CH⁶⁺ at a bond length of 0.2: bounding the electron's mean position along the axis from both sides by a moment bootstrap

An electron moves around two fixed nuclei on the z axis: A, of charge 6, at z = −0.1, and B, of charge 1, at z = 0.1. Its distances are a from A and b from B. E is the ground-state energy. In atomic units, without the constant Coulomb energy between A and B,
  H = −∇²/2 + V, with V = −6/a − 1/b.
Take it as known from a trial state that E ≤ −22.1655. The trial state's other means are not bounds, however. The task is to bound the electron's mean position along the axis in the exact state, without a basis set.

The configurations are |a − b| ≤ 0.2 ≤ a + b. Let c = (a² + b² − 0.04)/(2ab), the cosine of the angle between the directions to A and B. The lowest state is unique and has no nodes, so it is a function of a and b. With Δ = ∇²,
  |∇a|² = 1, |∇b|² = 1, ∇a·∇b = c, Δa = 2/a, Δb = 2/b.
The quantity to bound is the mean of O = 5a²/2 − 5b²/2. In the trial state, which comes from a large variational calculation, this mean is about −0.082 (computed).

Let ψ be the lowest state, ⟨X⟩ the mean of X with weight |ψ|², and g = ∇ ln ψ. For any function f, ⟨f(H − E)⟩ = 0, which after integrating by parts reads
  ⟨f|g|²/2 + f(V − E) − Δf/4⟩ = 0.
For any vector field Y, integrating by parts gives
  ⟨Y·g + div Y/2⟩ = 0,
where div(h∇v) = ∇h·∇v + hΔv. Here Y and ∇f must stay bounded near the charges, have no jumps, and grow at most like a power, so that no boundary term is left. The bootstrap keeps a few of these identities, forgets that they come from a wave function, and allows any probability distribution of the configuration and of g that satisfies them. The bound is the most extreme mean of any allowed distribution. An identity that this distribution already satisfies can't improve it alone. One that it violates may not either, if other distributions tie with it. To prove a bound, add the identities with multipliers, so that f and Y become sums. Completing the square in g gives
  ⟨f(V − E) − Δf/4 + div Y/2 − |Y|²/(2f)⟩ ≤ 0, provided that f ≥ 0.
As f ≥ 0, this stays true with E raised to −22.1655. Call the function in these brackets U. Then if O + U ≥ C everywhere, ⟨O⟩ ≥ C, and if O − U ≤ C everywhere, ⟨O⟩ ≤ C. “Proved” means that this was verified rigorously for all configurations by Bernstein subdivision. Proved bounds are rounded outwards. Limits are for ε → 0⁺, and a vanishing probability can still add to a mean that is large there. The distributions are rounded, so they meet even the kept identities only to within about 3% of their terms.

Each round scans a list of 26 simple identities (27 for the upper bound) for single additions, taking each f with its matching Y. It also looks for groups, by adding all the identities up to some degree and, if they gain, dropping the least useful in turn. It sets aside additions that gain too little, are numerically doubtful, or would bring more than 6 new identities or 14 in all. Of the rest it keeps the one with the largest estimate of ln(old gap/new gap)/(n + 1), even if another has a better bound. Here n is the number of identities added, and the gap is to the trial state's mean of O. Any other additions shown are picked afterwards, and only if their bounds are worse and don't nearly tie. The tests on the distributions also come afterwards, and play no part in the choice.

First the lower bound. Start with (1), (2) and (3):
  (1) f = 1: ⟨|g|²⟩/2 − 6⟨1/a⟩ − ⟨1/b⟩ − E = 0.
  (2) Y = ∇a: ⟨∇a·g⟩ + ⟨1/a⟩ = 0.
  (3) Y = ∇b: ⟨∇b·g⟩ + ⟨1/b⟩ = 0.
No bound is found with these alone, so the search first adds (4), (5) and (6):
  (4) f = b²: ⟨b²|g|²⟩/2 − 3/2 − 6⟨b²/a⟩ − ⟨b⟩ − E⟨b²⟩ = 0.
  (5) Y = b²∇a: ⟨b²∇a·g⟩ + ⟨b²/a⟩ + ⟨bc⟩ = 0.
  (6) Y = b²∇b: ⟨b²∇b·g⟩ + 2⟨b⟩ = 0.
With f = 0.0165 + 0.102b² and Y = (0.1 + 0.8b²)∇a + (0.02 − 0.2b²)∇b, ⟨O⟩ ≥ −0.179 is proved.
The allowed distribution with the smallest ⟨O⟩ is about this one (computed), which no wave function has:
  probability 0.8 at a = 0.133, b = 0.238 (on the side of A), with g = −6.52∇a − 0.39∇b
  probability 0.2 at a = 0.39, b = 0.59 (on the axis, on the side of A), with g = −7.28∇a + 0.95∇b
  probability 0.67ε at a = 0.2 + ε, b = ε (at B), with g = −6.06∇a − 1.2∇b

Round 1. Some of the candidate identities, tested on this distribution with E = −22.1655:
  (7) f = b: ⟨b|g|²⟩/2 − ⟨1/b⟩/2 − 1 − 6⟨b/a⟩ − E⟨b⟩ = 0.
    Here the left side is 6.7 − 2.2 − 1.0 − 10.4 + 6.8 ≈ −0.1.
  (8) Y = b∇a: ⟨b∇a·g⟩ + ⟨b/a⟩ + ⟨c⟩/2 = 0.
    Here the left side is −2.03 + 1.73 + 0.32 ≈ 0.02.
  (9) Y = b∇b: ⟨b∇b·g⟩ + 3/2 = 0.
    Here the left side is −1.49 + 1.50 ≈ 0.01.
  (10) Y = a∇b: ⟨a∇b·g⟩ + ⟨a/b⟩ + ⟨c⟩/2 = 0.
    Here the left side is −0.911 + 0.713 + 0.317 ≈ 0.119.
  (11) f = a: ⟨a|g|²⟩/2 − ⟨1/a⟩/2 − 6 − ⟨a/b⟩ − E⟨a⟩ = 0.
    Here the left side is 3.98 − 3.26 − 6.00 − 0.71 + 4.09 ≈ −1.90.
Adding identities to those kept so far would give (computed):
  (7), (8) and (9): ⟨O⟩ ≥ −0.162
  (10): ⟨O⟩ ≥ −0.139
  (11): ⟨O⟩ ≥ −0.129
Keep (11). With f = 0.0209 − 0.026a + 0.158b² and Y = (0.115 + 0.9b²)∇a + (0.016 − 0.07b²)∇b, ⟨O⟩ ≥ −0.131 is proved.
The allowed distribution with the smallest ⟨O⟩ is about this one (computed), which no wave function has:
  probability 0.633 at a = 0.206, b = 0.27 (on the side of A), with g = −6.67∇a − 0.4∇b
  probability 0.21 at a = 0.335, b = 0.535 (on the axis, on the side of A), with g = −6.49∇a + 0.07∇b
  probability 0.093 at a = 0.25, b = 0.05 (on the axis, on the side of B), with g = −7.92∇a − 1.1∇b
  probability 0.064 at a = 0.0225, b = 0.1775 (between A and B, on the side of A), with g = −5.67∇a − 0.55∇b

Round 2. Some of the candidate identities, tested on this distribution with E = −22.1655:
  (12) f = ab: ⟨ab|g|²⟩/2 − ⟨a/b⟩/2 − ⟨b/a⟩/2 − ⟨a⟩ − 6⟨b⟩ − ⟨c⟩/2 − E⟨ab⟩ = 0.
    Here the left side is 1.68 − 0.54 − 0.84 − 0.23 − 1.80 − 0.33 + 1.65 ≈ −0.41.
  (13) Y = ab∇a: ⟨ab∇a·g⟩ + 3⟨b⟩/2 + ⟨ac⟩/2 = 0.
    Here the left side is −0.498 + 0.449 + 0.090 ≈ 0.041.
  (14) Y = ab∇b: ⟨ab∇b·g⟩ + 3⟨a⟩/2 + ⟨bc⟩/2 = 0.
    Here the left side is −0.424 + 0.338 + 0.111 ≈ 0.025.
  (7) as above.
    Here the left side is 6.8 − 2.5 − 1.0 − 10.1 + 6.6 ≈ −0.2.
  (8) as above.
    Here the left side is −2.01 + 1.69 + 0.33 ≈ 0.01.
  (9) as above.
    Here the left side is −1.55 + 1.50 ≈ −0.05.
  (15) Y = a∇a: ⟨a∇a·g⟩ + 3/2 = 0.
    Here the left side is −1.57 + 1.50 ≈ −0.07.
Adding identities to those kept so far would give (computed):
  (12), (13) and (14): ⟨O⟩ ≥ −0.095
  (7), (8) and (9): ⟨O⟩ ≥ −0.127
  (15): ⟨O⟩ ≥ −0.117
Keep (12), (13) and (14). Leaving one of them out would give, for example (computed):
  (12) and (14) alone: ⟨O⟩ ≥ −0.105
With f = 0.08134 − 0.0175a − 0.3ab + 0.344b² and Y = (0.479 − 1.4ab + 1.35b²)∇a + (0.0486 − 0.02ab + 0.26b²)∇b, ⟨O⟩ ≥ −0.0954 is proved.
The allowed distribution with the smallest ⟨O⟩ is about this one (computed), which no wave function has:
  probability 0.425 at a = 0.14, b = 0.186 (on the side of A), with g = −5.9∇a − 0.69∇b
  probability 0.3 at a = 0.34, b = 0.353 (on the side of A), with g = −5.83∇a − 0.96∇b
  probability 0.15 at a = 0.37, b = 0.57 (on the axis, on the side of A), with g = −5.05∇a − ∇b
  probability 0.091 at a = 0.05, b = 0.25 (on the axis, on the side of A), with g = −5.56∇a − 0.66∇b
  probability 0.022 at a = 0.237, b = 0.037 (on the axis, on the side of B), with g = −6.24∇a − 0.65∇b
  probability 0.012 at a = 0.66, b = 0.46 (on the axis, on the side of B), with g = −6.59∇a − 1.9∇b

Round 3. Some of the candidate identities, tested on this distribution with E = −22.1655:
  (16) f = a²b: ⟨a²b|g|²⟩/2 − ⟨a²/b⟩/2 − 3⟨b⟩/2 − ⟨a²⟩ − 6⟨ab⟩ − ⟨ac⟩ − E⟨a²b⟩ = 0.
    Here the left side is 0.603 − 0.112 − 0.449 − 0.070 − 0.502 − 0.174 + 0.621 ≈ −0.083.
  (17) Y = a²b∇a: ⟨a²b∇a·g⟩ + 2⟨ab⟩ + ⟨a²c⟩/2 = 0.
    Here the left side is −0.183 + 0.167 + 0.029 ≈ 0.013.
  (18) Y = a²b∇b: ⟨a²b∇b·g⟩ + 3⟨a²⟩/2 + ⟨abc⟩ = 0.
    Here the left side is −0.167 + 0.105 + 0.070 ≈ 0.008.
  (7) as above.
    Here the left side is 6.05 − 2.19 − 1.00 − 9.44 + 6.64 ≈ 0.06.
  (8) as above.
    Here the left side is −1.89 + 1.57 + 0.32 ≈ 0.00.
  (9) as above.
    Here the left side is −1.51 + 1.50 ≈ −0.01.
  (15) as above.
    Here the left side is −1.51 + 1.50 ≈ −0.01.
Adding identities to those kept so far would give (computed):
  (16), (17) and (18): ⟨O⟩ ≥ −0.0921
  (7), (8) and (9): no gain (meaning under about 1% of what is left to gain)
  (15): no gain
Keep (16), (17) and (18). Leaving one of them out would give, for example (computed):
  (16) and (17) alone: no gain
  (16) and (18) alone: no gain
With f = 0.06337 − 0.013a − 0.23ab + 0.2785b² and Y = (0.373 − 1.1ab + 1.15b² + 0.9a²b)∇a + (0.039 + 0.2b² − 0.9a²b)∇b, ⟨O⟩ ≥ −0.0927 is proved.
One more round was tried, but did not end in a better proved bound.

Now the upper bound. Start with (1), (2) and (3).
No bound is found with these alone, so the search first adds (11).
With f = 0.01 + 0.05a and Y = 0.1∇a + 0.03∇b, ⟨O⟩ ≤ 0.19 is proved.
The allowed distribution with the largest ⟨O⟩ is about this one (computed), which no wave function has:
  probability 0.8 at a = 0.358, b = 0.158 (on the axis, on the side of B), with g = −3.58∇a − 1.08∇b
  probability 0.2 at a = 0.056, b = 0.256 (on the axis, on the side of A), with g = −7.81∇a − 2.3∇b
  probability 0.01ε at a = 1/ε + 0.2, b = 1/ε (far away, on the axis, on the side of B), with g = 0

Round 1. Some of the candidate identities, tested on this distribution with E = −22.1655:
  (10) as above.
    Here the left side is −1.45 + 1.86 + 0.50 ≈ 0.91.
  (8) as above.
    Here the left side is −1.11 + 1.27 + 0.50 ≈ 0.66.
  (15) as above.
    Here the left side is −1.45 + 1.50 ≈ 0.05.
Adding identities to those kept so far would give (computed):
  (10): ⟨O⟩ ≤ 0.074
  (8): ⟨O⟩ ≤ 0.061
  (15): no gain
Keep (8). With f = 0.03 + 0.067a and Y = (0.19 + 0.25b)∇a + 0.05∇b, ⟨O⟩ ≤ 0.067 is proved.
The allowed distribution with the largest ⟨O⟩ is about this one (computed), which no wave function has:
  probability 0.78 at a = 0.123, b = 0.254 (on the side of A), with g = −6.63∇a − 1.3∇b
  probability 0.22 at a = 0.29, b = 0.09 (on the axis, on the side of B), with g = −4.3∇a − ∇b
  probability 0.11ε at a = 1/ε + 0.2, b = 1/ε (far away, on the axis, on the side of B), with g = −3.73∇a

Round 2. Some of the candidate identities, tested on this distribution with E = −22.1655:
  (15) as above.
    Here the left side is −1.46 + 1.50 ≈ 0.04.
  (9) as above.
    Here the left side is −1.61 + 1.50 ≈ −0.11.
  (10) as above.
    Here the left side is −1.28 + 1.09 + 0.36 ≈ 0.17.
  (7) as above.
    Here the left side is 6.6 − 2.8 − 1.0 − 10.1 + 7.3 ≈ 0.0.
  (19) f = a²: ⟨a²|g|²⟩/2 − 3/2 − ⟨a²/b⟩ − 6⟨a⟩ − E⟨a²⟩ = 0.
    Here the left side tends to +∞.
  (20) Y = a²∇a: ⟨a²∇a·g⟩ + 2⟨a⟩ = 0.
    Here the left side tends to −∞.
  (21) Y = a²∇b: ⟨a²∇b·g⟩ + ⟨a²/b⟩ + ⟨ac⟩ = 0.
    Here the left side tends to −∞.
Adding identities to those kept so far would give (computed):
  (15): no gain
  (9): ⟨O⟩ ≤ 0.060
  (10): ⟨O⟩ ≤ 0.055
  (7) and (9): ⟨O⟩ ≤ 0.057
  (19), (20) and (21): ⟨O⟩ ≤ −0.047
Keep (19), (20) and (21). Leaving one of them out would give, for example (computed):
  (19) and (20) alone: ⟨O⟩ ≤ −0.028
With f = 0.09456 + 0.0285a + 0.04a² and Y = (0.502 + 0.4b − 0.4a²)∇a + (0.086 + 0.4a²)∇b, ⟨O⟩ ≤ −0.046 is proved.
The allowed distribution with the largest ⟨O⟩ is about this one (computed), which no wave function has:
  probability 0.623 at a = 0.234, b = 0.327 (on the side of A), with g = −5.91∇a − ∇b
  probability 0.28 at a = 0.132, b = 0.184 (on the side of A), with g = −5.74∇a − 0.94∇b
  probability 0.078 at a = 0.68, b = 0.48 (on the axis, on the side of B), with g = −3.84∇a − 2.05∇b
  probability 0.015 at a = 0.01, b = 0.19 (between A and B, on the side of A), with g = −6.09∇a − 0.91∇b
  probability 0.004 at a = 0.205, b = 0.005 (on the axis, on the side of B), with g = −4.77∇a − ∇b

Round 3. Some of the candidate identities, tested on this distribution with E = −22.1655:
  (13) as above.
    Here the left side is −0.510 + 0.443 + 0.089 ≈ 0.022.
  (12) as above.
    Here the left side is 1.65 − 0.46 − 0.80 − 0.24 − 1.77 − 0.31 + 1.77 ≈ −0.16.
  (14) as above.
    Here the left side is −0.437 + 0.355 + 0.104 ≈ 0.022.
  (9) as above.
    Here the left side is −1.48 + 1.50 ≈ 0.02.
Adding identities to those kept so far would give (computed):
  (13): ⟨O⟩ ≤ −0.049
  (12), (13) and (14): ⟨O⟩ ≤ −0.060
  (9): no gain
Keep (12), (13) and (14). Leaving one of them out would give, for example (computed):
  (12) and (13) alone: ⟨O⟩ ≤ −0.059
  (12) and (14) alone: ⟨O⟩ ≤ −0.053
With f = 0.0783 − 0.004a + 0.246a² − 0.22ab and Y = (0.434 + 0.06b + 0.7a² − ab)∇a + (0.059 + 0.2a² + 0.2ab)∇b, ⟨O⟩ ≤ −0.058 is proved.
The allowed distribution with the largest ⟨O⟩ is about this one (computed), which no wave function has:
  probability 0.575 at a = 0.124, b = 0.218 (on the side of A), with g = −5.7∇a − 0.89∇b
  probability 0.38 at a = 0.4, b = 0.43 (on the side of A), with g = −5.11∇a − 1.6∇b
  probability 0.045 at a = 0.247, b = 0.047 (on the axis, on the side of B), with g = −5.21∇a − 0.82∇b
  probability 0.5ε at a = ε, b = 0.2 + ε (at A), with g = −5.7∇a − 0.75∇b

Round 4. Some of the candidate identities, tested on this distribution with E = −22.1655:
  (6) as above.
    Here the left side is −0.522 + 0.582 ≈ 0.060.
  (15) as above.
    Here the left side is −1.49 + 1.50 ≈ 0.01.
  (10) as above.
    Here the left side is −1.23 + 0.92 + 0.31 ≈ 0.00.
  (7) as above.
    Here the left side is 5.92 − 2.24 − 1.00 − 9.17 + 6.45 ≈ −0.04.
  (9) as above.
    Here the left side is −1.43 + 1.50 ≈ 0.07.
Adding identities to those kept so far would give (computed):
  (6): ⟨O⟩ ≤ −0.0683
  (15): ⟨O⟩ ≤ −0.0601
  (10): no gain
  (7) and (9): ⟨O⟩ ≤ −0.0662
Keep (6). With f = 0.10785 − 0.0218a + 0.376a² − 0.34ab and Y = (0.602 + 0.005b + 1.4a² − 1.7ab)∇a + (0.0655 + 0.5a² − 0.3ab + 0.18b²)∇b, ⟨O⟩ ≤ −0.0677 is proved.

Together, −0.0927 ≤ ⟨O⟩ ≤ −0.0677.